Delsarte–Yudin and Cohn–Woo three-point bounds for 31 particles on the sphere S¹⁴ with the softened repulsion 1/(r² + 2)²

N = 31 classical particles lie on the unit sphere in ℝ¹⁵, and r is the chord between two. The energy E sums 1/(r² + 2)² over all 465 pairs, and E₀ is its minimum.

Bounds are rounded outwards (lower ones down, upper ones up). The percentages that pairs and triples leave or close come from the printed bounds.

With t = x·y = 1 − r²/2, a pair has f(t) = 1/(4 − 2t)². The zonal polynomials of S¹⁴ are P₁ = t, P₂ = (15t² − 1)/14, P₃ = (17t³ − 3t)/14, P₄ = (323t⁴ − 102t² + 3)/224, … By the addition theorem, each structure factor S_k = 1 + (2/31) Σ_pairs P_k(t) is a sum of squares. For h = Σ c_k P_k,
E = 480.5 c₀ − 15.5 h(1) + Σ_pairs (f − h) + 15.5 Σ_(k≥1) c_k S_k,
so E₀ ≥ 480.5 c₀ − 15.5 h(1) if h ≤ f and c₁, c₂, … ≥ 0.

Where should h touch f? The uniform moments are ⟨t^j⟩ = 0, 1/15, 0, 1/85, … If S₁ to S_m vanished, a particle's 30 partners would have Σ t^j = 31⟨t^j⟩ − 1 = −1, 16/15, −1, −54/85, … up to j = m. Rule m, the Gauss or Radau quadrature for these sums, puts w partners at each root t of a polynomial. As f's derivatives are nonnegative, its Hermite interpolant there is an h ≤ f. Each has c_k ≥ 0, and proves E₀ ≥ 15.5 Σ w f. The last column is the rule's own 1 + Σ w P_(m+1)(t), which no real configuration can make negative. All entries are calculated from the unrounded t and w.
m | polynomial | t (w) | f(t) | lower bound | S_(m+1)
1 | 30t + 1 | −1/30 (30) | 0.06047 | 28.117 | −1.1
2 | (t + 1)(435t − 1) | −1 (1.07), 0.002 (28.93) | 0.02778, 0.06264 | 28.5530 | −0.081
3 | 225t² + 210t − 1 | −0.938 (1.21), 0.005 (28.79) | 0.02896, 0.06280 | 28.5653 | 2.3
At m = 4, the rule has a root outside (−1, 1). Rule 3 has S₅ = 0.21, S₆ = 1.6, S₇ = 0.37, S₈ = 1.6, S₉ = 0.54, and nothing negative up to k = 16, so by duality those degrees add nothing.

For an explicit h of degree 3, round the nodes to −0.9, −0.9, 0, 0 (doubled where h is tangent). Calculated unrounded and shown to 6 decimals, f's divided differences are
order 0: 0.029727, 0.029727, 0.0625, 0.0625
order 1: 0.020501, 0.036415, 0.0625
order 2: 0.017682, 0.028983
order 3: 0.012557
h = 0.029727 + 0.020501(t + 0.9) + 0.017682(t + 0.9)² + 0.012557(t + 0.9)²t
= 0.0625 + 0.0625t + 0.040285t² + 0.012557t³
= 0.065186 + 0.064716 P₁ + 0.037599 P₂ + 0.010341 P₃.
Here f − h = (t + 0.9)²t² f⁽⁴⁾(ξ)/24 ≥ 0, h(1) = 0.17784 and E₀ ≥ 28.565.

Could real particles follow rule 3? Call its shells A, B. The polynomials ℓ_a = Σ ℓ_ak P_k that are 1 on shell a and 0 on the others are 0.005 − 1.0607 P₁, 0.995 + 1.0607 P₁. Sums of their products would be uniform averages, so a pair in shell c, at t, would carry 31 Σ ℓ_ak ℓ_bk P_k(t)/n_k − ℓ_a(1)δ_bc − ℓ_b(1)δ_ac triangles with the other sides a and b, where n_k = 1, 15 counts harmonics. The table uses the unrounded t and ℓ.
ab on c | Gram determinant | count
AA on A | −3.291 | −0.069
AB on A | −0.752 | 0.28
BB on A | 0.12 | 28.508
AA on B | −0.752 | 0.012
AB on B | 0.12 | 1.2
BB on B | 1 | 26.589
The count is negative for AA on A. The count is positive, although a negative determinant forbids the triangle, for AB on A and AA on B. About one particle, each of its B partners would see others at azimuthal cosines −0.938 (×1.2), 0.005 (×26.589), so (from the unrounded values) their structure factors on S¹³ would start 0, 0, 0.01, 2.28, 0.23, 1.57.

For three distinct particles x, y, z let u = x·y, v = x·z, p = y·z − uv and q = (1 − u²)(1 − v²). The zonal polynomials of the azimuths about x become Q₀ = 1, Q₁ = p, Q₂ = (14p² − q)/13, Q₃ = (16p³ − 3pq)/13, Q₄ = (96p⁴ − 32p²q + q²)/65, Q₅ = (24p⁵ − 12p³q + pq²)/13, … Averaged over triples, M_k[i, j] = 29⟨u^i v^j Q_k⟩ + ⟨u^(i+j) (1 − u²)^k⟩ is positive semidefinite, by the same addition theorem, and the Gram determinant requires q ≥ p². A semidefinite program adds this up to total degree D, and interval arithmetic verifies its bound.
D | moments | nearest shells t (w) with w > 0.06, uncertified | lower bound | seconds
6 | 22 | −1 (0.7), −0.83 (0.5), 0.005 (28.8) | 28.5680 | 0.3
8 | 40 | −1 (0.8), −0.82 (0.3), −0.02 (21.9), 0.06 (7) | 28.57232 | 0.5
10 | 66 | −1 (0.9), −0.81 (0.2), −0.33 (0.1), −0.002 (28.1), 0.2 (0.7) | 28.57305 | 1.0
12 | 101 | −1 (0.9), −0.81 (0.2), −0.02 (7.3), 0.01 (21.4), 0.3 (0.3) | 28.57319 | 1.4
14 | 146 | −1 (0.9), −0.81 (0.3), 0 (28.6), 0.31 (0.3) | no gain | 12
16 | 203 | −1 (0.9), −0.81 (0.3), 0 (28.6), 0.31 (0.3) | no gain | 18

The best of 1000 numerical descents has, numerically, 3 kinds of site (15 + 15 + 1). Its pairs lie at t = −0.998 (×15), −0.222 (×15), −0.046 (×105), −0.019 (×105), 0.034 (×210), 0.156 (×15), where f = 0.02782, 0.05064, 0.05975, 0.06135, 0.06470, 0.07348 (at the unrounded t). Its verified energy gives 28.57319 ≤ E₀ ≤ 28.58144. Random positions average 30.634, so the correlation energy (the amount that the upper bound saves) is 2.053. Pairs alone leave 0.79% of the correlation energy. Triples close 16.7% of that at D = 6, 43.5% at D = 8, 48.0% at D = 10, 48.9% at D = 12, 48.9% at D = 14 and 48.9% at D = 16, leaving 0.40%.

At D = 8 the gain over pairs (uncertified) falls to 91% without q ≥ p², 62% without M₀, 34% without M₁ and 50% without M₂. It stays above 95% without any one of M₃ and M₄. At D = 16, S₁ to S₅ are 0, 0.0022, 0, 2.3, 0.076 in the relaxed optimum (where 0 means under 10⁻⁴) and 2.6×10⁻⁷, 4.6×10⁻⁵, 0.039, 2.3, 0.049 in the trial. On the trial, the certificate's slack comes from penalized triangles (46%), M₀ (43%) and smaller terms (11%). No pair's slack can exceed the gap, so interval bounds on it show that a ground state has every r ≥ 0.51.